19 particles with the Coulomb repulsion 1/r in a periodic 3D cell

19 identical classical particles lie in a periodic cell of volume 19, which is a 1 : 1 : 2 box. They and their images interact by v(r) = 1/r, in a uniform neutralizing background. Enclose e₀, the least value of the energy per particle e.

Bounds are rounded outwards (lower ones down, upper ones up). Gaps come from the printed bounds.

The edges are 2.118, 2.118, 4.236, and the wave exp(2πik·x) with indices (n₁ n₂ n₃) has k² = q/17.942, where q = 4n₁² + 4n₂² + n₃². Take Ewald's split v = s + w with s = erfc(√π r)/r, and let a hat denote the Fourier transform. Then e = b + ½ Σ s(r) + ½ Σ m ŵ(k). The first sum is over a particle's partners and images, averaged over particles, and the second over k ≠ 0, with m = |Σ exp(2πik·x)|²/361. The constant is b = [−ŝ(0) − w(0)]/2 = −1.5. Both sums are nonnegative, and a particle's own images give 1.04×10⁻⁷, so e₀ ≥ −1.5000.

A Bravais lattice fits if its reciprocal basis has integer indices with determinant ±19. The best found are:
basis | q | first three r (partners) | ½ Σ s | ½ Σ m ŵ | e, at most
(1 0 4) (2 −1 0) (1 2 1) | 20, 20, 21 | 1.022 (2), 1.052 (2), 1.142 (2) | 0.0291 | 0.0320 | −1.4389
(1 −1 −3) (2 1 −1) (2 −1 2) | 17, 21, 24 | 0.978 (2), 1.075 (2), 1.12 (2) | 0.03171 | 0.03544 | −1.4328
(0 2 −1) (2 −1 −1) (1 0 4) | 17, 21, 20 | 0.978 (2), 1.003 (2), 1.12 (2) | 0.03457 | 0.03814 | −1.4272
(0 2 −1) (2 1 0) (1 −1 −4) | 17, 20, 24 | 0.926 (2), 1.103 (2), 1.169 (2) | 0.0357 | 0.0383 | −1.4260
None of 304 numerical descents beats the first.

Following Delsarte and Yudin, move a function g(x) = Σ g_k cos(2πk·x)/19 from the first sum to the second. Both stay nonnegative if g lies below s summed over images and g_k ≥ −ŵ(k), and the bound rises by [g₀ − g(0)]/2. Linear programs find g, and Taylor bounds on boxes prove the inequality. Gaps are relative to the 0.0611 between b and the upper bound. Unused waves have g_k = 0, so their ½ Σ m ŵ is dropped, which is listed for the best trial on the same scale. The relaxed (dual) optimum can give an unused wave an impossible m ≤ −0.002, and the first with k² < 5.5 is named.
q up to | waves | lower bound | gap | dropped | violated | seconds
5 | 16 | −1.4933 | 89% | 52% | m(1 0 2) = −0.45 | 0.2
13 | 54 | −1.4764 | 61% | 52% | m(1 1 3) = −0.13 | 0.4
21 | 116 | −1.4650 | 43% | 13% | m(2 0 4) = −0.087 | 0.5
41 | 296 | −1.4455 | 11% | under 0.1% | m(2 1 5) = −0.032 | 0.8
65 | 544 | −1.4444 | 9.0% | under 0.1% | m(1 0 8) = −0.028 | 2.7
85 | 854 | −1.4443 | 8.8% | under 0.1% | m(1 1 9) = −0.017 | 3.1
So −1.4443 ≤ e₀ ≤ −1.4389.

Some waves of the best certificate, with m averaged over those related by symmetry (uncertified; 0 means zero within the solvers' tolerance):
indices | number | q | k | ŵ | ŵ + g_k | m, relaxed | m, trial
(0 0 1) | 2 | 1 | 0.236 | 4.79 | 4.83 | 0 | 0
(0 0 2) | 2 | 4 | 0.472 | 0.709 | 0.711 | 0 | 0
(1 0 0) | 4 | 4 | 0.472 | 0.709 | 0.711 | 0 | 0
(0 0 3) | 2 | 9 | 0.708 | 0.131 | 0.115 | 0 | 0
(1 1 2) | 8 | 12 | 0.818 | 0.0582 | 0.0406 | 0 | 0
(1 0 3) | 8 | 13 | 0.851 | 0.0451 | 0.0282 | 0 | 0
(0 0 4) | 2 | 16 | 0.944 | 0.0217 | 0.00656 | 0 | 0
(2 0 0) | 4 | 16 | 0.944 | 0.0217 | 0.00660 | 0 | 0
(1 1 3) | 8 | 17 | 0.973 | 0.0171 | 0.0051 | 0 | 0
(2 0 1) | 8 | 17 | 0.973 | 0.0171 | 0.0044 | 0 | 0
(1 0 4) | 8 | 20 | 1.056 | 0.00861 | 0 | 0.12 | 0.25
(2 0 2) | 8 | 20 | 1.056 | 0.00861 | 0 | 0.10 | 0
(2 1 0) | 8 | 20 | 1.056 | 0.00861 | 6.2×10⁻⁵ | 0 | 0.25
(2 1 1) | 16 | 21 | 1.082 | 0.00688 | 0 | 0.15 | 0.13
(1 1 4) | 8 | 24 | 1.157 | 0.00356 | 0 | 0.13 | 0.25
(2 1 2) | 16 | 24 | 1.157 | 0.00356 | 0 | 0.20 | 0
(0 0 5) | 2 | 25 | 1.180 | 0.00287 | 0 | 0.35 | 0
(2 0 3) | 8 | 25 | 1.180 | 0.00287 | 0 | 0.35 | 0.25
(1 0 5) | 8 | 29 | 1.271 | 0.00123 | 0 | 0.084 | 0
(2 1 3) | 16 | 29 | 1.271 | 0.00123 | 0 | 0.0082 | 0.13
Over all waves, and from unrounded values, the trial's ½ Σ (ŵ + g_k) m is 3% of the gap, and its pairs' s − g is the rest.

The infinite bcc crystal has e = −1.4442. That lies within the enclosure, so no frustration is proved.